A one-dimensional cluster A₂B₂ with contact forces

The real line holds two bosons A of mass 5 and two bosons B of mass 1. H = Σpᵢ²/2mᵢ + Σgᵢⱼδ(xᵢ − xⱼ) over six pairs (ħ = 1), where g(AA) = −2, g(AB) = −1 and g(BB) = −3. Is A₂B₂ stable, and where is the bottom E of its spectrum?

Decimal bounds, including those on the margin of stability, are rounded outwards (lower ones down, upper ones up). Percentages come from the printed bounds.

A pair of reduced mass μ has the cusp exp(−κ|x|), with κ = −μg: κ(AA) = 2 × 5/2 = 5, κ(AB) = 1 × 5/6 = 5/6 and κ(BB) = 3 × 1/2 = 3/2. So A₂ is bound at −½ × 5 × 2 = −5, AB is bound at −½ × 5/6 × 1 = −5/12 and B₂ is bound at −½ × 3/2 × 3 = −9/4.

Hall–Post: the internal kinetic energy is the sum of the pairs' relative ones with weights (mᵢ + mⱼ)/12, and each weight divides that pair's energy. That gives E ≥ −5/(5/6) − 4 × (5/12)/(1/2) − (9/4)/(1/6) = −137/6 ≥ −22.8334.

Barta: E is at least the least Hψ/ψ of any positive ψ. The product ψ of the six cusps cancels every δ, and decays in each gap at the rate a = Σκ of the pairs spanning it. With vᵢ = −∂ᵢ ln ψ/mᵢ, the four orderings up to reflection have
ordering | a | v | Hψ/ψ = −Σ½mv² | probability, rounded to sum to 1
AABB | 20/3, 10/3, 19/6 | −4/3, 2/3, 1/6, 19/6 | −40/9 − 10/9 − 1/72 − 361/72 = −127/12 | 0.5168
ABAB | 20/3, 49/6, 19/6 | −4/3, −3/2, 1, 19/6 | −40/9 − 9/8 − 5/2 − 361/72 = −157/12 | 0.2110
ABBA | 20/3, 49/6, 20/3 | −4/3, −3/2, 3/2, 4/3 | −40/9 − 9/8 − 9/8 − 40/9 = −401/36 | 0.0501
BAAB | 19/6, 49/6, 19/6 | −19/6, −1, 1, 19/6 | −361/72 − 5/2 − 5/2 − 361/72 = −541/36 | 0.2221
The least value, in BAAB, proves E ≥ −541/36 ≥ −15.0278. The probabilities go as 1/Πa, halved for ABBA and BAAB with no separate mirror image, and averaging with their unrounded values gives E ≤ −209675/17292 ≤ −12.1255.

The v need not be a gradient. Squaring ∂ᵢ + mᵢvᵢ proves E ≥ −max Σ½mv² whenever the separation speeds of two neighbours, before and after their exchange, add up to at least −2g: 4 for AA, 2 for AB and 6 for BB. The optimum rounds to this, with v reversed and negated in mirror images.
ordering | v | Σ½mv²
AABB | −1.41, 0.59, 0.55, 3.55 | 12.293
ABAB | −1.37, −1.07, 0.97, 3.05 | 12.2682
ABBA | −1.42, −1.5, 1.5, 1.42 | 12.332
BAAB | −2.7, −1, 1, 2.7 | 12.29
In AABB, for instance, AA has 2 × 2 = 4, AB has −0.04 + 2.04 = 2 with ABAB and BB has 2 × 3 = 6. Hence E ≥ −12.332.

For an upper bound, let the rate in a gap depend freely on the two groups that it separates: a = 6.9 for A–AB₂, 3.1 for B–A₂B, 3.7 for A₂–B₂ and 8.1 for AB–AB.
ordering | probability | v | Σ½mv² | contacts Σga
AABB | 0.4836 | −1.38, 0.64, 0.6, 3.1 | 10.77 | −13.8 − 3.7 − 9.3 = −26.8
ABAB | 0.2209 | −1.38, −1.2, 1, 3.1 | 12.79 | −6.9 − 8.1 − 3.1 = −18.1
ABBA | 0.0496 | −1.38, −1.2, 1.2, 1.38 | 10.96 | −6.9 − 24.3 − 6.9 = −38.1
BAAB | 0.2459 | −3.1, −1, 1, 3.1 | 14.61 | −3.1 − 16.2 − 3.1 = −22.4
The unrounded entries give E ≤ −12.1881, and sums of 3, 8 and 24 such functions, with identical particles told apart and then symmetrized, give −12.2050, −12.2334 and −12.2395 (1.1 s).

Against E ≤ −12.2395, relative gaps are 87% for Hall–Post, 23% for Barta and 0.40% for the unrounded v, whose bound is −12.2885 (10 ms). Uncertified, the optimum's multipliers (and the trial state) give probability 0.437 (0.459) to AABB, 0.287 (0.266) to BAAB and 0.226 (0.223) to ABAB, the trial state's three likeliest orderings, while ⟨δ⟩ is 5.30 (5.29) for AA, 2.02 (2.01) for AB and 1.97 (1.95) for BB.

The same bound on the fragments gives thresholds of −29/4 for A₂ + B₂, at least −6.5630 for B + A₂B, at least −3.9075 for A + AB₂ and −5/6 for AB + AB. So A₂B₂ is stable, by at least 4.9895 and at most 5.0385, against A₂ + B₂.